A wire network of seven cells at flux 3/8 per square

· 1 · ·
2 3 4 5
6 7 4 ·

Equal digits mark the unit squares of one cell, and thin wires follow the cells' outlines. With f = 3/8 flux quanta per square, bound the lowest eigenvalue λ of (−i d/ds − a)², where a is the vector potential along a wire and junctions are Kirchhoff. In a superconductor, λ sets the Little–Parks shift of Tc.

Bounds are rounded outwards (lower ones down, upper ones up). Percentages come from the printed bounds.

From the picture's lower left corner, the junctions are at A(1, 2), B(2, 2), C(3, 2), D(0, 1), E(1, 1), F(2, 1), G(3, 1), H(1, 0), I(2, 0). A ring of length P whose flux is δ from an integer costs at least (2πδ/P)². Share out each wire's kinetic energy among rings:

cells enclosed | wires | P | flux | level | share | share×level ≥
1 | AB AB′ | 4 | 3/8 | 9π²/256 | 1/5 | 0.069
2 | AD AE DE | 4 | 3/8 | 9π²/256 | 1/5 | 0.069
3 | AB AE BF EF | 4 | 3/8 | 9π²/256 | 1/10 | 0.034
5 | CG CG′ | 4 | 3/8 | 9π²/256 | 3/10 | 0.104
6 | DE DH EH | 4 | 3/8 | 9π²/256 | 1/5 | 0.069
7 | EF EH FI HI | 4 | 3/8 | 9π²/256 | 1/10 | 0.034
1, 3, 4 | AB′ AE BC CG EF FI GI | 10 | 3/2 | π²/100 | 2/5 | 0.039
3, 4, 7 | AB AE BC CG EH GI HI | 8 | 3/2 | π²/64 | 3/10 | 0.046
4, 5, 7 | BC BF CG′ EF EH GI HI | 10 | 3/2 | π²/100 | 3/10 | 0.029
1, 2, 3, 6 | AB′ AD BF DH EF EH | 10 | 3/2 | π²/100 | 1/10 | 0.009
2, 3, 6, 7 | AB AD BF DH FI HI | 8 | 3/2 | π²/64 | 3/10 | 0.046

No wire's shares may exceed 1 in all, and each wire collects share×level from every ring through it. The phase θ is for later.

wire | cells beside it | ℓ | θ = 2πf∫x dy | share used | cost per probability
AB | 1, 3 | 1 | 0 | 9/10 | 0.069 + 0.034 + 0.046 + 0.046 = 0.195
AB′ | 1 | 3 | −3π/4 | 7/10 | 0.069 + 0.039 + 0.009 = 0.117
AD | 2 | 2 | 0 | 3/5 | 0.069 + 0.009 + 0.046 = 0.124
AE | 2, 3 | 1 | −3π/4 | 1 | 0.069 + 0.034 + 0.039 + 0.046 = 0.188
BC | 4 | 1 | 0 | 1 | 0.039 + 0.046 + 0.029 = 0.114
BF | 3, 4 | 1 | −3π/2 | 4/5 | 0.034 + 0.029 + 0.009 + 0.046 = 0.118
CG | 4, 5 | 1 | −9π/4 | 1 | 0.104 + 0.039 + 0.046 = 0.189
CG′ | 5 | 3 | −3π | 3/5 | 0.104 + 0.029 = 0.133
DE | 2, 6 | 1 | 0 | 2/5 | 0.069 + 0.069 = 0.138
DH | 6 | 2 | 0 | 3/5 | 0.069 + 0.009 + 0.046 = 0.124
EF | 3, 7 | 1 | 0 | 1 | 0.034 + 0.034 + 0.039 + 0.029 + 0.009 = 0.145
EH | 6, 7 | 1 | −3π/4 | 1 | 0.069 + 0.034 + 0.046 + 0.029 + 0.009 = 0.187
FI | 4, 7 | 1 | −3π/2 | 4/5 | 0.034 + 0.039 + 0.046 = 0.119
GI | 4 | 2 | −9π/4 | 1 | 0.039 + 0.046 + 0.029 = 0.114
HI | 7 | 1 | 0 | 1 | 0.034 + 0.046 + 0.029 + 0.046 = 0.155

The cheapest wire bounds the whole, so λ ≥ 0.114, set by BC and GI. From above, London's trial state has constant modulus. If its phase winds (0, 0, 1, 1, 0, 0, 0) times around the cells, its loop currents 2πj obey Kirchhoff's equations, with lengths as resistances and winding − flux as the source:

4j₁ − j₃ = −3/8
4j₂ − j₃ − j₆ = −3/8
−j₁ − j₂ + 4j₃ − j₄ − j₇ = 1 − 3/8
−j₃ + 6j₄ − j₅ − j₇ = 1 − 3/4
−j₄ + 4j₅ = −3/8
−j₂ + 4j₆ − j₇ = −3/8
−j₃ − j₄ − j₆ + 4j₇ = −3/8

Thus j ≈ (−0.0704, −0.1068, 0.0934, 0.0260, −0.0873, −0.1455, −0.1003), and Σj×(right side) ≈ 0.2562. Times 4π², over the total length 22, this gives λ ≤ 0.4598. The windings (0, 0, 1, 1, 0, 1, 0) give the next-lowest value, 0.4678.

Solving on each wire gives an exact count. The levels below k² number Σ⌊kℓ/π⌋ plus the negative pivots of the Hermitian matrix with diagonal Σ cot kℓ and off-diagonals −Σexp(iθ)/sin kℓ.

Here every kℓ is below π, so only the pivots count.

k | pivots, A to I | count
0.5627 | 3.53, 4.11, 2.20, 2.13, 4.16, 3.02, 1.01, 2.61, 0.00074 | 0
0.5628 | 3.53, 4.11, 2.20, 2.13, 4.16, 3.01, 1.01, 2.61, −0.0018 | 1

The count gives 0.31663 ≤ λ ≤ 0.31675. The rings reach 36% of that upper bound, and London's exceeds it by 45%.

The three methods at this and other fields:

flux f | rings' bound, best shares | λ | London's bound | windings
1/20 | 0.0147 | 0.0231 to 0.0232 | 0.0233 | (0, 0, 0, 0, 0, 0, 0)
1/10 | 0.0565 | 0.0905 to 0.0906 | 0.0932 | (0, 0, 0, 0, 0, 0, 0)
1/5 | 0.0986 | 0.192 to 0.193 | 0.243 | (0, 0, 0, 1, 0, 0, 0)
3/10 | 0.136 | 0.269 to 0.270 | 0.414 | (0, 0, 1, 1, 0, 0, 0)
3/8 | 0.118 | 0.31663 to 0.31675 | 0.460 | (0, 0, 1, 1, 0, 0, 0)
2/5 | 0.0822 | 0.326 to 0.327 | 0.452 | (0, 0, 1, 1, 0, 1, 0)
1/2 | 0.154 | 0.349 to 0.350 | 0.498 | (0, 0, 1, 1, 1, 1, 0)